Where Temple's bound loses for ¹Σ⁺, ³Σ⁺ and ³Π in BH₂⁵⁺ (line, R = 2 bohr)

Two electrons move in the continuum around fixed nuclei: B, H(1) and H(2) lie on a line in that order, with spacing R, where R = 2. In atomic units Ĥ = h₁ + h₂ + 1/r₁₂, with h = −∇²/2 − 5/r_B − 1/r_H(1) − 1/r_H(2). Energies omit the nuclear repulsion, 1/2 + 5/2 + 5/4 = 4.25. The point group is C∞v, of whose rotations about the z axis only multiples of 45° are used to sort the states. In each of the sectors ¹Σ⁺ (totally symmetric), ³Σ⁺ and ³Π (transforming like x), the levels are E₀ ≤ E₁ ≤ …, with each multiplet counted once. How is a trial function's residual spread over kinetic energy, and what does weighting it gain?

Bounds are rounded outwards (lower ones and ρ down, upper ones up), and gaps and percentages come from the printed numbers. Gaps, w and w·m are rounded up, and shares of ‖r‖² down.

Certified lower bounds on the levels of h include −13.253 (1σ), −4.157 (2σ), −3.851 (1π), −3.723 (3σ), −2.875 (4σ), −2.246 (2π) and −1.911 (3π). Their sums bound the levels of Ĥ, as the repulsion is positive. Bazley's projection, 1/r₁₂ ≥ (Q r₁₂ Q)⁻¹ with Q spanned by the pairs of 32 orbitals, restores part of it:

sector | some low configurations without repulsion | Bazley's E₀ ≥ | Bazley's E₁ ≥
¹Σ⁺ | (1σ)² −26.506, 1σ 2σ −17.410, 1σ 3σ −16.976 | −23.727 | −16.445
³Σ⁺ | 1σ 2σ −17.410, 1σ 3σ −16.976, 1σ 4σ −16.128 | −16.523 | −16.004
³Π | 1σ 1π −17.104, 1σ 2π −15.499, 1σ 3π −15.164 | −16.054 | −14.981

For a normalized ψ of K symmetrized correlated Gaussians, λ = ⟨Ĥ⟩ is an upper bound and r = (Ĥ − λ)ψ is the residual. If λ < ρ ≤ E₁, then (Ĥ − E₀)(Ĥ − ρ) ≥ 0, which gives Temple's E₀ ≥ λ − ‖r‖²/(ρ − λ). Even with half its kinetic energy, h is certified to stay above −29. So with T the electrons' kinetic energy and any s > 0, Ĥ + c ≥ (T + s)/2 for c = 58 + s/2. Dividing the product by Ĥ + c discounts the residual's short wavelengths, and gives the weighted bound E₀ ≥ λ − μ(ρ + c)/(ρ − λ) for a certified μ ≥ 2⟨r|(T + s)⁻¹|r⟩. Both norms are rounded up far enough to cover the rounding of λ.

Both norms come from m(t) = ⟨r|exp(−tT)|r⟩, in which kinetic energies above about 1/t are damped: ‖r‖² = m(0), and μ must be at least 2∫exp(−st)m(t)dt over t > 0. That integrand is convex, so trapezoids overestimate it, and any μ ≥ Σ w·m will do. The weight w is exp(−st) times the lengths of the intervals beside t, with 2/s for the unbounded one. Each sector's first table has m for several bases, and that sum for the largest, all rounded up. Its second compares some smaller bases' gaps with their error, estimated by the height δ of their λ above the best one.

¹Σ⁺ has ρ = −16.445, s = 20 and c = 68:

t | m, K = 4 | m, K = 16 | m, K = 64 | w | w·m
0 | 207 | 32.1 | 4.42 | 2.00×10⁻⁷ | 8.84×10⁻⁷
2×10⁻⁷ | not computed | not computed | 0.567 | 1.00×10⁻⁶ | 5.67×10⁻⁷
1×10⁻⁶ | not computed | not computed | 0.109 | 4.80×10⁻⁶ | 5.24×10⁻⁷
5×10⁻⁶ | not computed | 8.81 | 0.0231 | 1.90×10⁻⁵ | 4.39×10⁻⁷
2×10⁻⁵ | not computed | 3.12 | 0.00718 | 9.50×10⁻⁵ | 6.83×10⁻⁷
0.0001 | 102 | 0.947 | 0.00174 | 0.000480 | 8.36×10⁻⁷
0.0005 | 37.5 | 0.216 | 0.000362 | 0.00189 | 6.85×10⁻⁷
0.002 | 8.46 | 0.0461 | 7.98×10⁻⁵ | 0.00913 | 7.29×10⁻⁷
0.01 | 1.68 | 0.00762 | 1.21×10⁻⁵ | 0.0393 | 4.76×10⁻⁷
0.05 | 0.134 | 0.00130 | 1.64×10⁻⁶ | 0.0516 | 8.47×10⁻⁸

The sum is at most 5.91×10⁻⁶. With μ = 5.91×10⁻⁶ and λ = −23.5319773 the gap is 5.91×10⁻⁶·51.555/7.0869773 ≤ 0.0000430, against Temple's 4.42/7.0869773 ≤ 0.624. So E₀ ∈ [−23.5320203, −23.5319773].

K | λ | δ | ‖r‖² | μ | Temple gap/δ | weighted gap/δ
1 | −21.311 | 2.22 | 339 | 3.72 | 31 | 18
2 | −23.006 | 0.526 | 299 | 1.10 | 87 | 16
4 | −23.399 | 0.133 | 207 | 0.292 | 224 | 16
8 | −23.518 | 0.0140 | 97.7 | 0.0328 | 987 | 17

³Σ⁺ has ρ = −16.004, s = 20 and c = 68:

t | m, K = 16 | m, K = 64 | m, K = 256 | w | w·m
0 | 46.3 | 9.38 | 2.88 | 2.00×10⁻⁷ | 5.76×10⁻⁷
2×10⁻⁷ | not computed | not computed | 0.420 | 1.00×10⁻⁶ | 4.20×10⁻⁷
1×10⁻⁶ | not computed | not computed | 0.0558 | 4.80×10⁻⁶ | 2.68×10⁻⁷
5×10⁻⁶ | not computed | 0.956 | 0.0116 | 1.90×10⁻⁵ | 2.21×10⁻⁷
2×10⁻⁵ | 17.0 | 0.367 | 0.00462 | 9.50×10⁻⁵ | 4.39×10⁻⁷
0.0001 | 5.54 | 0.0904 | 0.00179 | 0.000480 | 8.60×10⁻⁷
0.0005 | 1.90 | 0.0248 | 0.000619 | 0.00189 | 1.17×10⁻⁶
0.002 | 0.591 | 0.00818 | 0.000223 | 0.00913 | 2.04×10⁻⁶
0.01 | 0.127 | 0.00176 | 5.28×10⁻⁵ | 0.0393 | 2.08×10⁻⁶
0.05 | 0.0214 | 0.000293 | 7.41×10⁻⁶ | 0.0516 | 3.83×10⁻⁷

The sum is at most 8.46×10⁻⁶. With μ = 8.46×10⁻⁶ and λ = −16.514469 the gap is 8.46×10⁻⁶·51.996/0.510469 ≤ 0.000862, against Temple's 2.88/0.510469 ≤ 5.65. So E₀ ∈ [−16.515331, −16.514469].

K | λ | δ | ‖r‖² | μ | Temple gap/δ | weighted gap/δ
2 | −16.052 | 0.462 | 187 | 0.771 | 8433 | 1808
4 | −16.380 | 0.134 | 87.3 | 0.0806 | 1733 | 83
8 | −16.455 | 0.0595 | 60.5 | 0.0643 | 2255 | 125
16 | −16.500 | 0.0145 | 46.3 | 0.0204 | 6438 | 147

³Π has ρ = −14.981, s = 20 and c = 68 (its Gaussians also reach ³Φ, which Bazley's bound puts above −14.733):

t | m, K = 8 | m, K = 32 | m, K = 128 | w | w·m
0 | 72.3 | 8.79 | 3.54 | 1.00×10⁻⁶ | 3.54×10⁻⁶
1×10⁻⁶ | not computed | not computed | 0.153 | 5.00×10⁻⁶ | 7.65×10⁻⁷
5×10⁻⁶ | not computed | 1.21 | 0.0348 | 1.90×10⁻⁵ | 6.62×10⁻⁷
2×10⁻⁵ | 40.8 | 0.580 | 0.0130 | 9.50×10⁻⁵ | 1.24×10⁻⁶
0.0001 | 18.4 | 0.152 | 0.00515 | 0.000480 | 2.48×10⁻⁶
0.0005 | 3.67 | 0.0406 | 0.00200 | 0.00189 | 3.78×10⁻⁶
0.002 | 0.940 | 0.0113 | 0.000707 | 0.00913 | 6.46×10⁻⁶
0.01 | 0.213 | 0.00261 | 0.000160 | 0.0393 | 6.29×10⁻⁶
0.05 | 0.0362 | 0.000527 | 2.97×10⁻⁵ | 0.0516 | 1.54×10⁻⁶

The sum is at most 2.68×10⁻⁵. With μ = 2.68×10⁻⁵ and λ = −16.04201 the gap is 2.68×10⁻⁵·53.019/1.06101 ≤ 0.00134, against Temple's 3.54/1.06101 ≤ 3.34. So E₀ ∈ [−16.04335, −16.04201].

K | λ | δ | ‖r‖² | μ | Temple gap/δ | weighted gap/δ
2 | −15.511 | 0.531 | 177 | 0.795 | 629 | 150
4 | −15.903 | 0.139 | 128 | 0.231 | 999 | 96
8 | −16.021 | 0.0210 | 72.3 | 0.0401 | 3310 | 97

At most 2.72 m(t) of ‖r‖² can lie at kinetic energies T < 1/t, so the rest lies higher. That share is shown for the largest basis, using a lower bound on its ‖r‖². The table also gives the factors by which the error and the two norms fall as K grows, and the enclosure's width relative to the ionization energy (the ion's ground energy, from a separate trial function, less this level's upper bound: −13.250 + 23.531 = 10.281 for ¹Σ⁺, −13.250 + 16.514 = 3.264 for ³Σ⁺, −13.250 + 16.042 = 2.792 for ³Π).

sector | share of ‖r‖² | K | δ falls by | μ by | ‖r‖² by | width | seconds for the largest basis
¹Σ⁺ | 1 − 2.72·0.109/4.41 ≥ 93% at T > 1000000 | 2 → 8 | 38 | 34 | 3.1 | 0.00042% | 3.9
³Σ⁺ | 1 − 2.72·0.0558/2.87 ≥ 94% at T > 1000000 | 4 → 16 | 9.2 | 4.0 | 1.9 | 0.026% | 33
³Π | 1 − 2.72·0.153/3.52 ≥ 88% at T > 1000000 | 2 → 8 | 25 | 20 | 2.4 | 0.048% | 16